Temple and Schur bounds for Ni₃ as a triangle

All 3 sites are Ni²⁺ (s = 1). H = Σ J Sᵢ·Sⱼ over 3 bonds (model values, cm⁻¹):
J = 25 on 1–2
J = 18 on 2–3
J = 16 on 1–3
Bound E(S), the lowest energy of total spin S, and find the ground state's spin.

Bounds are rounded outwards (lower ones down, upper ones up), and the squared elements w and the terms of Schur's sum are rounded up. Errors and differences come from the printed numbers.

With S(…) summing spins, H is H₀ = 25 S₁·S₂ + 16 S(1,2)·S₃ plus V = 2 S₂·S₃. If S(1,2) has spin a, H₀ has Kambe's levels ε = 4.5 a(a+1) + 8 S(S+1) − 66. Also 2 S₂·S₃ ≥ −2×1×(1 + 1) = −4.

By Weyl, a sector's nth level is at least its nth ε − 4; ρ is this bound for n = 2. Its first Kambe state has ⟨H⟩ = η ≥ E, where each bond of V adds J × projection factors × the dot product of the groups it joins. V's squared elements w to other states follow from 6j symbols, and only nonzero ones are listed. Temple gives E ≥ η − Σw/(ρ − η) if η < ρ. The Schur complement gives E ≥ L if L < ρ and Σ w/(ε − 4 − L) ≤ η − L.

S = 1, 3 multiplets: a = 0 at ε = −50, 1 at −41, 2 at −23.
  η = −50 + 0 = −50, and ρ = −45.
  To a = 1 at −41: w = 2²×4/3 < 5.3334
  Temple: E ≥ −50 − 5.3334/5 ≥ −51.067.
  Schur: L = −50.904 works, as 5.3334/5.904 ≤ 0.90336 ≤ 0.904.

S = 0, 1 multiplet: a = 1 at ε = −57.
  η = −57 + 2×(1/2)×(−2) = −59, which is E.

Diagonalization certifies −50.62337 ≤ E(1) ≤ −50.62336. Errors from that upper end, relative to η − E ≈ −50 + 50.62336 = 0.62336, with Schur and Ritz keeping the lowest Kambe states exactly:
  Weyl: ≥ −54 (542%)
  Temple: ≥ −51.067 (71%)
  1 state: ≥ −50.904 (45%), ≤ −50 (100%)
  2 states: ≥ −50.62357 (0.034%), ≤ −50.6188 (0.73%)
With the true second level, about −41.4816, in place of ρ, Temple's formula would give −50 − 5.3334/8.5184 ≈ −50.6261, an error of 0.44%.

For other spins Weyl gives E(2) ≥ −13 from a = 1, E(3) ≥ 53 from a = 2. So S = 0 is lowest, by between −50.62337 + 59 = 8.37663 and −50.62336 + 59 = 8.37664 cm⁻¹.